The Hartree–Fock weight in cis-diazene, from energy moments

cis-Diazene, HNNH, is a chain H–N–N–H with dihedral angle τ (0° is cis), with its middle bond along z, lying in the yz plane when planar. It has N–H = 1.05 Å, N–N = 1.23 Å, ∠HNN = 113° and τ = 0°. Ĥ is the Coulomb Hamiltonian of 10 electrons (6 more are frozen) in 9 orbitals: 2b₂² 3a₁² 4a₁² 1b₁² 3b₂² of Hartree–Fock (RHF) in cc-pVDZ, and the 4 virtual combinations closest to the STO-3G space. Its rounded integrals define a finite-basis problem, not the continuum one. Energies are in mEh, with totals counted from E(RHF) = −109.997 Eh. The Fock levels are 2b₂ −916 (73% on N), 3a₁ −748 (70% on N), 4a₁ −570 (100% on N), 1b₁ −517 (100% on N), 3b₂ −399 (80% on N), 1a₂ 214 (100% on N), 5a₁ 457 (61% on H), 4b₂ 636 (52% on H) and 5b₂ 841 (99% on N). Percentages are uncertified weights of orbitals on sets of like atoms and, below, of vectors in excitations i → a of the RHF determinant (only the largest are listed).

ψ is the lowest of 1402 ¹A₁ states (in C₂v), with energy E₀. Bound w = |⟨Φ|ψ⟩|², for the RHF determinant Φ, from its Lanczos coefficients a_k (diagonal) and b_k, which encode its energy moments, and a sharp floor under the second level. Bounds are rounded outwards. Widths are taken from the printed bounds; other table entries, intermediate steps and diagnostics use unrounded values.

As exceptions, (V/D)², the share of the variance and the share of the slack come from the printed numbers.

The second ¹A₁ level (82% 3b₂² → 1a₂²), rounded down, is β = 306. A verified Cholesky factorization of Ĥ − β plus a rank-one term proves that only ψ lies below it (this step needs the whole matrix, and is not timed below). So w is Φ's whole weight below 306. These are the heaviest excitations in ψ, each with the norm V and mean energy D of its part of ĤΦ, and the first-order weight (V/D)² (all uncertified):
excitation | coupling V | energy D | (V/D)² | weight in ψ
1b₁² → 1a₂² | 174 | 744 | 0.055 | 0.030
3a₁ 3b₂ → 5a₁ 4b₂ | 118 | 1784 | 0.0044 | 0.0062
4a₁ 1b₁ → 1a₂ 5b₂ | 148 | 1506 | 0.0097 | 0.0047
3a₁ 1b₁ → 1a₂ 5b₂ | 152 | 1716 | 0.0078 | 0.0038
2b₂ 3a₁ → 5a₁ 4b₂ | 110 | 2310 | 0.0023 | 0.0031

Their V² make up 53% of the variance, b₁² = 437.17². With a₁ = 0, Cantelli's inequality gives w ≥ 306²/(306² + 437.17²) ≈ 0.328. Next, a₂ = 1884.46, so the Ritz values are 942.23 ∓ √(942.23² + 437.17²) = −96.48 and 1980.94. As E₀ is below the first, averaging (Ĥ − 1980.94)² in Φ gives w ≤ (437.17² + 1980.94²)/2077.42² ≈ 0.954 (Gauss). For the other side, the pivots of the Lanczos matrix minus β start from d₁ = −306, with d₂ = 1884.46 − 306 + 437.17²/306 = 2203.0. Closing the chain with a* = β + b₂²/d₂ = 306 + 835.96²/2203.0 = 623.2 makes β an eigenvalue, with the levels −164.5, 306 and 2366.2 (Gauss–Radau) and the lowest eigenvector (1, −0.3763, 0.3993). No spectrum with these moments has less weight below β (Chebyshev–Markov–Stieltjes), so w ≥ 1/(1 + 0.3763² + 0.3993²) ≈ 0.768.

Repeating this for 10 steps (7 ms to find a_k and b_k), the lowest levels also enclose E₀ (Lehmann, Ritz). The last column uses the uncertified w = 0.92285:
k | a_k | b_k | d_k | a* | E₀ ≥ | E₀ ≤ | w ≥ | w ≤ | width/(1 − w)
1 | 0 | 437 | −306 | −319 | −624.6 | 0 | 0.328 | 1 | 8.7
2 | 1884 | 836 | 2203 | 623 | −164.6 | −96.4 | 0.768 | 0.954 | 2.4
3 | 2858 | 1429 | 2235 | 1219 | −124.8 | −108.7 | 0.878 | 0.938 | 0.78
4 | 3272 | 1702 | 2053 | 1717 | −117.7 | −112.3 | 0.905 | 0.930 | 0.32
5 | 4090 | 1892 | 2374 | 1814 | −115.5 | −113.5 | 0.915 | 0.926 | 0.14
6 | 4498 | 2076 | 2685 | 1911 | −114.69 | −114.00 | 0.9198 | 0.9241 | 0.056
7 | 4537 | 1758 | 2626 | 1484 | −114.37 | −114.16 | 0.9218 | 0.9233 | 0.019
8 | 4123 | 1860 | 2639 | 1616 | −114.269 | −114.204 | 0.92254 | 0.92305 | 0.0066
9 | 4038 | 2030 | 2421 | 2008 | −114.243 | −114.218 | 0.92275 | 0.92296 | 0.0027
10 | 4116 | 1989 | 2108 | 2182 | −114.2347 | −114.2253 | 0.922821 | 0.922912 | 0.0012

At k = 3, 75% of the slack is in the lower bound, whose spectrum puts 0.076 at 306. The true second level has 0.00085, and the heaviest excited levels have 0.012 at 635 (55% 1b₁² → 1a₂²), 0.0081 at 637 (58% 3b₂ → 5b₂) and 0.0034 at 1494 (20% 4a₁² 1b₁ → 1a₂ 5a₁ 4b₂), uncertified. Lowering β to 96 or −30 would leave w ≥ 0.760 or 0.377. Knowing E₀ = −114.23 would give Eckart's w ≥ 306/420.23 ≈ 0.728, and Gordon's w ≤ 1/(1 + (114.23/437.17)²) ≈ 0.937, and then [0.898, 0.928] at k = 2, [0.9161, 0.9242] at k = 3 and [0.9205, 0.9233] at k = 4.

Varying N–N, with new orbitals each time:
N–N | b₁ | a₂ | b₂ | β | w ≥ (Cantelli) | w at k = 2 | w later | heaviest excitation
1.10 Å | 426 | 2034 | 893 | 378 | 0.440 | [0.819, 0.962] | [0.9352, 0.9378] at k = 6 | 2.0% 1b₁² → 1a₂²
1.23 Å | 437 | 1884 | 836 | 306 | 0.328 | [0.768, 0.954] | [0.9198, 0.9241] at k = 6 | 3.0% 1b₁² → 1a₂²
1.40 Å | 459 | 1728 | 815 | 231 | 0.202 | [0.677, 0.942] | [0.8928, 0.8965] at k = 7 | 4.7% 1b₁² → 1a₂²
1.50 Å | 473 | 1650 | 817 | 193 | 0.142 | [0.613, 0.934] | [0.8725, 0.8750] at k = 8 | 5.9% 1b₁² → 1a₂²

So w falls at each step from 1.10 Å to 1.50 Å.